Be³⁺ in an anisotropic trap, m = 2, odd in z: finding a lower bound with a short, complete proof

An electron moves at distance r from a charge 4 fixed at the origin, and at distance ρ from the z axis. A harmonic trap centred on the origin has frequency 0.8 along z and 2.5 across. E is the lowest level with angular momentum 2 about the z axis that is odd in z. In atomic units
  H = −∇²/2 + V, with V = −4/r + 25ρ²/8 + 8z²/25.
A large variational calculation gives a computed E, which guides the searches but is not used in the proofs. The task is to prove a lower bound without a basis set, and to find an upper bound.

The configurations are 0 ≤ ρ ≤ r, and V = −4/r + 8r²/25 + 561ρ²/200. The lowest state is unique and has no nodes beyond those that its symmetry forces, so it is χ times a function of r and ρ, where χ = (x + iy)²z. As ∇²χ = 0, ∇²(χf) = χΔf, where Δf = ∇²f + 2∇χ·∇f/χ. Then
  |∇r|² = 1, |∇ρ|² = 1, ∇r·∇ρ = ρ/r, Δr = 8/r, Δρ = 5/ρ.

The local energy of φ = χ exp(−S) is
  W = Hφ/φ = V + ΔS/2 − |∇S|²/2.
For any state ψ of this form, integration by parts gives ⟨ψ|H − W|ψ⟩ = ∫|∇ψ − ψ∇φ/φ|²/2 ≥ 0, so E ≥ inf W (Barta's inequality). Here S must be finite inside the region. It may have cusps, but no kink across a surface, which would add a delta function to W. To be checked by hand, the proof must be short, so allow at most 15 terms in the numerator of W minus a constant, as one fraction in r and ρ. Limits are for ε → 0⁺. Proved bounds are rounded outwards.

A beam search adds simple terms to S one at a time, within that limit, with constants sized from the variational calculation. At each step it keeps up to three forms of S, judged by their gap to the computed E and the length of the numerator, and in all it tries about 70. The steps below retrace the start of the winning form, and show in hindsight that all but the last fall short of the final bound. Each new term is compared with others that are picked afterwards, from those that do clearly worse, or from the best few of those that are too long for the search.

Start with S = αr, for which
  W = 4(α − 1)/r − α²/2 + 8r²/25 + 561ρ²/200.
A search over simple configurations finds one that bounds inf W from above.
  At r = 1.5, ρ = 0.5 (at 19° to the axis), W is W₁ = −α²/2 + 8α/3 − 2989/2400.
So inf W ≤ W₁ = 16633/7200 − (3α − 8)²/18. Whatever the coefficients, that is at most 2.4.

Some candidates for a term βf, with all the coefficients optimized (computed):
  f | terms in the numerator | best β | inf W
  r²ρ²/(1 + r²) | 22 | 0.88 | 5.1
  r²/(3 + r) | 13 | 1.8 | 1.4
  ρ² | 5 | 0.68 | 5.3
  r/(2 + ρ²) | 19 | −3.5 | 5.2
The winning form has f = ρ², for which Δf = 12, so that S = αr + βρ² and
  W = 4(α − 1)/r + 6β − α²/2 − 2αβρ²/r + 8r²/25 + (561 − 400β²)ρ²/200.
A search over simple configurations finds one that bounds inf W from above.
  At r = 1.25, ρ = 1 (at 53° to the axis), W is W₁ = −α²/2 − 8αβ/5 − 2β² + 16α/5 + 6β + 21/200.
So inf W ≤ W₁ = 9889/1800 − (5α + 8β − 16)²/50 − (18β − 11)²/450. Whatever the coefficients, that is at most 5.5.

Some candidates for a term γf, with all the coefficients optimized (computed):
  f | terms in the numerator | best γ | inf W
  ρ | 8 | 0.081 | 5.38
  ρ²/r | 9 | −0.23 | 5.48
  r²/(1 + r²) | 21 | −1.6 | 5.64
  r² | 6 | 0.32 | 5.62
The winning form has f = r², for which Δf = 18, so that S = αr + βρ² + γr².
The winning form has one more term, ρ³/r², which raises inf W to about 5.811 (computed). But no short proof is found beyond this step, so stop here.
This step's optimum has α ≈ 1.06, β ≈ 0.698 and γ ≈ 0.317. To leave room to round the coefficients, aim for E ≥ 5.6. The best bound proved along the way is E ≥ 5.8, with S = 109r/100 + 149ρ²/200 + 8r²/25 − 9ρ³/(100r²), but its proof is not short enough to check by hand.

Round the coefficients to fractions one at a time, optimizing the rest again. Repeat with larger denominators, and keep the shortest proof found. With S = 41r/40 + 7ρ²/10 + 13r²/40,
  ∂S/∂r = 41/40 + 13r/20
  ∂S/∂ρ = 7ρ/5
  ΔS = 41/(5r) + 57/4
Multiply W − 5.6 by D = 3200r, which is positive, one part at a time:
  D(V − 5.6) = −12800 − 17920r + 1024r³ + 8976rρ²
  DΔS/2 = 13120 + 22800r
  D|∇S|²/2 = r(41 + 26r)² + 112ρ²(41 + 26r) + 3136rρ²
    = 1681r + 2132r² + 4592ρ² + 676r³ + 6048rρ²
  N = D(W − 5.6) = 320 + 3199r − 2132r² − 4592ρ² + 348r³ + 2928rρ²
Put ρ = rv, with r ≥ 0 and 0 ≤ v ≤ 1. Then
  N = 320 + 3199r − 2132r² + 348r³ − 4592r²v² + 2928r³v² = 10r(1 − v²)(16 − 5r)² + 3v²(13 + 100r)(9 − 8r)²/10 + 1330rv²(1 − r)² + 71(1 − v²)(3 + 8r)(3 − r)²/6 + 1/2 + r²/2 + 18v²/5 + 10r³/3 + 3rv²/5 + 59r²v²/10 + 68r³v²/3
In the final forms, every term is a product of squares and of factors that are nonnegative in the allowed ranges, so W ≥ 5.6 everywhere, and E ≥ 5.6.

For an upper bound, try ψ = χP exp(−S), with S = αr and P a polynomial. With the parameters optimized (computed), a constant polynomial gives 6.641. Add up to three more terms, one at a time, for as long as each closes at least 5% of the gap to the computed E and leaves the working short.
For the first of them, eight candidates are tried. The best, and a few of those that do clearly worse, would give:
  rρ²: 6.386
  r²: 6.333
  r² − ρ²: 6.271
  r³: 6.306
Keep r² − ρ².
The other seven are tried for the next term, and are listed in the same way:
  r: 6.119
  rρ²: 6.217
  ρ⁴: 6.227
  r²: 6.149
Keep r.
The other six are tried for the next term, and are listed in the same way:
  r²: 6.018
  ρ²: 6.018
  rρ²: 6.011
Keep rρ².

Take S = 4r and P = 1 − 3(r² − ρ²) − 6r + rρ². By the variational principle E ≤ ⟨WP² + |∇P|²/2⟩/⟨P²⟩, where ⟨X⟩ is the mean of X with weight |χ|² exp(−2S). Here
  W = V + ΔS/2 − |∇S|²/2 = 12/r − 8 + 8r²/25 + 561ρ²/200
  P² = 1 − 12r + 30r² + 6ρ² + 36r³ − 34rρ² + 9r⁴ − 30r²ρ² + 9ρ⁴ − 6r³ρ² + 6rρ⁴ + r²ρ⁴
  |∇P|²/2 = 18 + 36r − 36ρ²/r + 18r² − 36ρ² − 6rρ² + 6ρ⁴/r + 2r²ρ² + 5ρ⁴/2
Averaged over directions with weight |χ|², ρ² → 2r²/3, ρ⁴ → 16r⁴/33 and ρ⁶ → 160r⁶/429. The radial integral has the weight r⁸, with r from 0 to ∞. Every integrand is then a polynomial times an exponential, and ∫rⁿ exp(−kr) = n!/kⁿ⁺¹.
With the exact means, ⟨P²⟩ = 2605/64 and ⟨WP² + |∇P|²/2⟩ ≈ 244.92, which proves E ≤ 6.018.

Together, 5.6 ≤ E ≤ 6.018, a window of 0.418.